Infinite repulsion and resonating singlets on a graph of six sites and nine bonds

N electrons, at most one to a site, have the one-particle Hamiltonian T for each spin. Enclose the lowest eigenvalue E₀ for
  (a) T = (−c₁†c₂ − c₁†c₃ − c₁†c₄ − c₂†c₃ − c₂†c₄ − c₃†c₄ − c₄†c₅ − c₄†c₆ − c₅†c₆ + h.c.) − 2c₄†c₄; N = 4
  (b) T = (−2c₁†c₂ − 2c₁†c₃ − 2c₁†c₄ − 4c₂†c₃ − 4c₂†c₄ − 4c₃†c₄ − c₄†c₅ − c₄†c₆ − c₅†c₆ + h.c.) − 6c₂†c₂ − 6c₃†c₃ − 8c₄†c₄ + c₅†c₅; N = 4
  (c) T = (−2c₁†c₂ − c₁†c₃ − c₁†c₄ − 2c₂†c₃ − 2c₂†c₄ − c₃†c₄ − 4c₄†c₅ − 2c₄†c₆ − 2c₅†c₆ + h.c.) + c₁†c₁ − 7c₂†c₂ − c₃†c₃ − 8c₄†c₄ − 6c₅†c₅ + c₆†c₆; N = 4
  (d) T = (−c₁†c₂ − c₁†c₃ − c₁†c₄ − c₂†c₃ − c₂†c₄ − c₃†c₄ − c₄†c₅ − c₄†c₆ − c₅†c₆ + h.c.) + c₁†c₁ + c₂†c₂ + c₃†c₃ − c₄†c₄ + c₆†c₆; N = 4

Bounds are rounded outwards (lower ones down, upper ones up). Percentages come from the rounded numbers as printed.

(a) Let P remove double occupancy, so that the Hamiltonian is H = PTP, summed over spins. For b = Σ vᵢcᵢ, the positive operator bPb†, summed over spins, acts as 2Σ vᵢ²(1 − nᵢ) minus the cross terms of b†b (Brandt and Giesekus). With b = c₁ + c₂ + c₃ + c₄, c₄ + c₅ + c₆, the vᵢ² add to (1, 1, 1, 2, 1, 1), and
  H = Σ bPb† − 14 + 2n₁ + 2n₂ + 2n₃ + 2n₄ + 2n₅ + 2n₆.
Filling the four sites with the smallest coefficients gives E₀ ≥ −14 + 8 = −6.

Apply every b† of both spins to the vacuum, and then P. Each Pb† annihilates the result, since Pb†P = Pb† and b†² = 0. Up to a common factor, each b†↑b†↓ places one singlet (i,j) = (c†ᵢ↑c†ⱼ↓ + c†ⱼ↑c†ᵢ↓)/√2 with amplitude vᵢvⱼ. Two coverings of the same sites form loops together, and overlap by (−½)^(N/2 − loops). Each row collects the coverings with the same empty sites:
empty sites | state | squared norm
1, 2 | (3,4)(5,6) | 1
1, 3 | (2,4)(5,6) | 1
1, 4 | (2,3)(5,6) | 1
1, 5 | (2,3)(4,6) | 1
1, 6 | (2,3)(4,5) | 1
2, 3 | (1,4)(5,6) | 1
2, 4 | (1,3)(5,6) | 1
2, 5 | (1,3)(4,6) | 1
2, 6 | (1,3)(4,5) | 1
3, 4 | (1,2)(5,6) | 1
3, 5 | (1,2)(4,6) | 1
3, 6 | (1,2)(4,5) | 1
This state is not zero, the squares vanish on it, and it leaves only the costliest sites empty. The bounds meet, so E₀ = −6.

(b) With b = c₁ + 2c₂ + 2c₃ + 2c₄, c₄ + c₅ + c₆, the vᵢ² add to (1, 4, 4, 5, 1, 1), and
  H = Σ bPb† − 32 + 2n₁ + 2n₂ + 2n₃ + 2n₄ + 3n₅ + 2n₆.
Filling the four sites with the smallest coefficients gives E₀ ≥ −32 + 8 = −24.

The projected product has the parts
empty sites | state | squared norm
1, 2 | 4(3,4)(5,6) | 16
1, 3 | 4(2,4)(5,6) | 16
1, 4 | 4(2,3)(5,6) | 16
1, 5 | 4(2,3)(4,6) | 16
1, 6 | 4(2,3)(4,5) | 16
2, 3 | 2(1,4)(5,6) | 4
2, 4 | 2(1,3)(5,6) | 4
2, 5 | 2(1,3)(4,6) | 4
2, 6 | 2(1,3)(4,5) | 4
3, 4 | 2(1,2)(5,6) | 4
3, 5 | 2(1,2)(4,6) | 4
3, 6 | 2(1,2)(4,5) | 4
The squares vanish on this state. Its energy is the rest of H with every nᵢ = 1, less the empty sites' coefficients averaged by these norms: ⟨H⟩ = −19 − (84·4 + 24·5)/108 = −209/9 ≤ −23.2222.

Hence −24 ≤ E₀ ≤ −23.2222, a gap of 24% of the trial energy's depth below the best single configuration (at −20). Numerically (uncertified) E₀ ≈ −23.3139, so the lower bound has 88% of the slack.

(c) With b = c₁ + 2c₂ + c₃ + c₄, 2c₄ + 2c₅ + c₆, the vᵢ² add to (1, 4, 1, 5, 4, 1), and
  H = Σ bPb† − 32 + 3n₁ + n₂ + n₃ + 2n₄ + 2n₅ + 3n₆.
Filling the four sites with the smallest coefficients gives E₀ ≥ −32 + 6 = −26.

The projected product has the parts
empty sites | state | squared norm
1, 2 | 2(3,4)(5,6) | 4
1, 3 | 4(2,4)(5,6) | 16
1, 4 | 4(2,3)(5,6) | 16
1, 5 | 4(2,3)(4,6) | 16
1, 6 | 8(2,3)(4,5) | 64
2, 3 | 2(1,4)(5,6) | 4
2, 4 | 2(1,3)(5,6) | 4
2, 5 | 2(1,3)(4,6) | 4
2, 6 | 4(1,3)(4,5) | 16
3, 4 | 4(1,2)(5,6) | 16
3, 5 | 4(1,2)(4,6) | 16
3, 6 | 8(1,2)(4,5) | 64
So ⟨H⟩ = −20 − (100·4 + 32·5 + 64·6 + 4·2 + 40·3)/240 = −367/15 ≤ −24.4666.

Hence −26 ≤ E₀ ≤ −24.4666, a gap of 62% of the trial energy's depth below the best single configuration (at −22). Numerically E₀ ≈ −24.8239, so the lower bound has 77% of the slack.

(d) With b = c₁ + c₂ + c₃ + c₄, c₄ + c₅ + c₆, the vᵢ² add to (1, 1, 1, 2, 1, 1), and
  H = Σ bPb† − 14 + 3n₁ + 3n₂ + 3n₃ + 3n₄ + 2n₅ + 3n₆.
Filling the four sites with the smallest coefficients gives E₀ ≥ −14 + 11 = −3.

The projected product has the parts
empty sites | state | squared norm
1, 2 | (3,4)(5,6) | 1
1, 3 | (2,4)(5,6) | 1
1, 4 | (2,3)(5,6) | 1
1, 5 | (2,3)(4,6) | 1
1, 6 | (2,3)(4,5) | 1
2, 3 | (1,4)(5,6) | 1
2, 4 | (1,3)(5,6) | 1
2, 5 | (1,3)(4,6) | 1
2, 6 | (1,3)(4,5) | 1
3, 4 | (1,2)(5,6) | 1
3, 5 | (1,2)(4,6) | 1
3, 6 | (1,2)(4,5) | 1
So ⟨H⟩ = 3 − (9·6 + 3·5)/12 = −11/4 = −2.75.

Hence −3 ≤ E₀ ≤ −2.75, a gap of 6.7% of the trial energy's depth below the best single configuration (at 1). Numerically E₀ ≈ −2.8156, so the lower bound has 74% of the slack.